Bounds on the magnetization curve of the spin-1/2 Heisenberg antiferromagnet on the simplex-decorated CdSO₄ net, J = (1, 1/2, 1/3, 1, 1)

Spins 1/2 sit on the infinite CdSO₄ net with every site replaced by a fully connected group of sites, one for each of its bonds. Its 3D cell has eight sites (A1 to A4, B1 to B4), and A2(1,0,0) is A2 shifted by (1,0,0) cells. Each cell's 16 bonds form five symmetry classes:
class 1, J₁ = 1: A1–B1, A1–B2, A2–B1, A2–B2, A3–B3, A3–B4, A4–B3, A4–B4 (making squares)
class 2, J₂ = 1/2: A1–A2, A3–A4 (making dimers)
class 3, J₃ = 1/3: B1–B2, B3–B4 (making dimers)
class 4, J₄ = 1: A1–A2(1,0,0), A3–A4(0,−1,0) (making dimers)
class 5, J₅ = 1: B1–B3, B2–B4(0,0,1) (making dimers)
H = Σ J Sᵢ·Sⱼ − h Σ Sᶻᵢ counts each bond once, with ħ = 1. Bound the ground-state energy per site e at every h ≥ 0, and the field h* at which all spins become polarized.

Decimal bounds and ranges are rounded outwards (lower ends down, upper ends up). Gaps and the trial energy's size come from the rounded bounds.

Let c₁, c₂, c₃, c₄, c₅ be the mean of ⟨S·S⟩ over each class, and m that of ⟨Sᶻ⟩, which by site letter is m = (1/2)m(A) + (1/2)m(B). Then e = c₁ + (1/8)c₂ + (1/12)c₃ + (1/4)c₄ + (1/4)c₅ − hm. A piece with total spin T has Tᶻ ≤ T, so any rising line under its levels, plotted against T, is an operator inequality in Tᶻ. Averaged over the piece's symmetry copies, it holds for these means in any state. S₁, S₂, … are a piece's spins as listed, and a sum of spins shares its letter with its quantum number.

The bond A1–B1 has levels −3/4, 1/4 at T = 0, 1, so c₁ ≥ max[−3/4, m(A) + m(B) − 3/4].
The bond A1–A2 likewise gives c₂ ≥ max[−3/4, 2m(A) − 3/4].
The bond B1–B2 likewise gives c₃ ≥ max[−3/4, 2m(B) − 3/4].
The bond A1–A2(1,0,0) likewise gives c₄ ≥ max[−3/4, 2m(A) − 3/4].
The bond B1–B3 likewise gives c₅ ≥ max[−3/4, 2m(B) − 3/4].
(a) On the tetrahedron {A1, A2, B1, B2}, T = S₁+S₂+S₃+S₄ gives S₁·S₂ + S₁·S₃ + S₁·S₄ + S₂·S₃ + S₂·S₄ + S₃·S₄ = (1/2)T(T+1) − 3/2. Its lowest level for each T is −3/2, −1/2, 3/2 at T = 0, 1, 2, and Tᶻ averages to 2m(A) + 2m(B). So
  4c₁ + c₂ + c₃ ≥ max[−3/2, 2m(A) + 2m(B) − 3/2, 4m(A) + 4m(B) − 5/2].
(b) On the three-arm star {A1, B1, B2, A2(1,0,0)}, K = S₂+S₃+S₄ and T = S₁+K give S₁·K = (1/2)T(T+1) − (1/2)K(K+1) − 3/8. Its lowest level for each T is −3/4, −5/4, 3/4 at T = 0, 1, 2, and Tᶻ averages to 2m(A) + 2m(B). So
  2c₁ + c₄ ≥ max[−5/4, 4m(A) + 4m(B) − 13/4].
(c) On the tailed triangle {B1, B3, A1, A2}, K = S₃+S₄, L = S₂+K and T = S₁+L give 2S₁·L + S₃·S₄ = T(T+1) − L(L+1) + (1/2)K(K+1) − 3/2. Its lowest level for each T is −9/4, −9/4, 7/4 at T = 0, 1, 2, and Tᶻ averages to 2m(A) + 2m(B). So
  4c₁ + c₂ + 2c₅ ≥ max[−9/4, 8m(A) + 8m(B) − 25/4].

Minimizing e under these, with c₁ ≤ 1/4, c₂ ≤ 1/4, c₃ ≤ 1/4, c₄ ≤ 1/4, c₅ ≤ 1/4, |m(A)| ≤ 1/2 and |m(B)| ≤ 1/2, gives a broken line:
h | optimal c₁, c₂, c₃, c₄, c₅ | optimal m(A), m(B) | e ≥
0 to 2/3 | −1/4, 1/4, −3/4, −3/4, −3/4 | 0, 0 | −21/32
2/3 to 2 | −3/8, 1/4, 1/4, −1/2, −1/2 | 1/8, 1/8 | −55/96 − (1/8)h
2 to 3 | −1/4, 1/4, 1/4, 1/4, −3/4 | 1/2, 0 | −31/96 − (1/4)h
above 3 | 1/4, 1/4, 1/4, 1/4, 1/4 | 1/2, 1/2 | 41/96 − (1/2)h
As e is concave in h, and its slope is at least −1/2, only the corners need proof, each by a positive combination of the inequalities:
  h = 0: e = (1/6)c₅ + (1/12)(4c₁ + c₂ + c₃) + (1/4)(2c₁ + c₄) + (1/24)(4c₁ + c₂ + 2c₅) ≥ −1/8 − 1/8 − 5/16 − 3/32 = −21/32
  h = 2/3: e = (1/24)(−c₂) + (1/12)(c₄ − 2m(A)) + (1/12)(c₅ − 2m(B)) + (1/12)(4c₁ + c₂ + c₃ − 2m(A) − 2m(B)) + (1/6)(2c₁ + c₄) + (1/12)(4c₁ + c₂ + 2c₅) ≥ −1/96 − 1/16 − 1/16 − 1/8 − 5/24 − 3/16 = −21/32
  h = 2: e = (1/8)(−c₂) + (1/6)(−c₃) + (1/4)(c₄ − 2m(A)) + (1/4)(c₅ − 2m(B)) + (1/4)(4c₁ + c₂ + c₃ − 2m(A) − 2m(B)) ≥ −1/32 − 1/24 − 3/16 − 3/16 − 3/8 = −79/96
  h = 3: e = (1/2)(c₁ − m(A) − m(B)) + (1/24)(−c₃) + (1/4)(c₄ − 2m(A)) + (1/4)(c₅ − 2m(B)) + (1/8)(4c₁ + c₂ + c₃ − 4m(A) − 4m(B)) ≥ −3/8 − 1/96 − 3/16 − 3/16 − 5/16 = −103/96

Trial states give upper bounds. In the cone state the spins have azimuth 0° at A1, 0° at A2, 180° at A3, 180° at A4, 180° at B1, 180° at B2, 0° at B3, 0° at B4, advancing by 180°, 180° and 0° per cell along the axes, and one polar angle θ. So e ≤ −(31/96) sin²θ + (41/96) cos²θ − (1/2)h cos θ, which is least at cos θ = (1/3)h, up to 1.
State 1 has all spins up: c₁ = 1/4, c₂ = 1/4, c₃ = 1/4, c₄ = 1/4, c₅ = 1/4 and m = 1/2, so e ≤ 41/96 − (1/2)h.

The pieces are added one at a time below. Gaps are relative to 0.322, the size of the trial energy at h = 0. The last column is what the inequalities allow once e is at most the trial energy, before that is rounded.
h | e ≥ from bonds | with (a) | with (b) | with (c) | e ≤ | gap | m over its saturated value
0 | −1.282 | −0.823 | −0.698 | −0.657 | −0.322 (cone) | 104% | ≤ 0.50
0.5 | −1.282 | −0.823 | −0.698 | −0.657 | −0.343 (cone) | 98% | ≤ 0.59
1 | −1.282 | −0.823 | −0.740 | −0.698 | −0.406 (cone) | 91% | ≤ 0.67
1.5 | −1.282 | −0.823 | −0.782 | −0.761 | −0.510 (cone) | 78% | ≤ 0.75
2 | −1.282 | −0.823 | −0.823 | −0.823 | −0.656 (cone) | 52% | ≤ 0.84
2.5 | −1.282 | −0.948 | −0.948 | −0.948 | −0.843 (cone) | 33% | 0.20 to 0.92

Above h = 3 the lower bound equals the polarized state's energy, so h* ≤ 3. The cone is lower than that state up to h = 3. So h* = 3 exactly.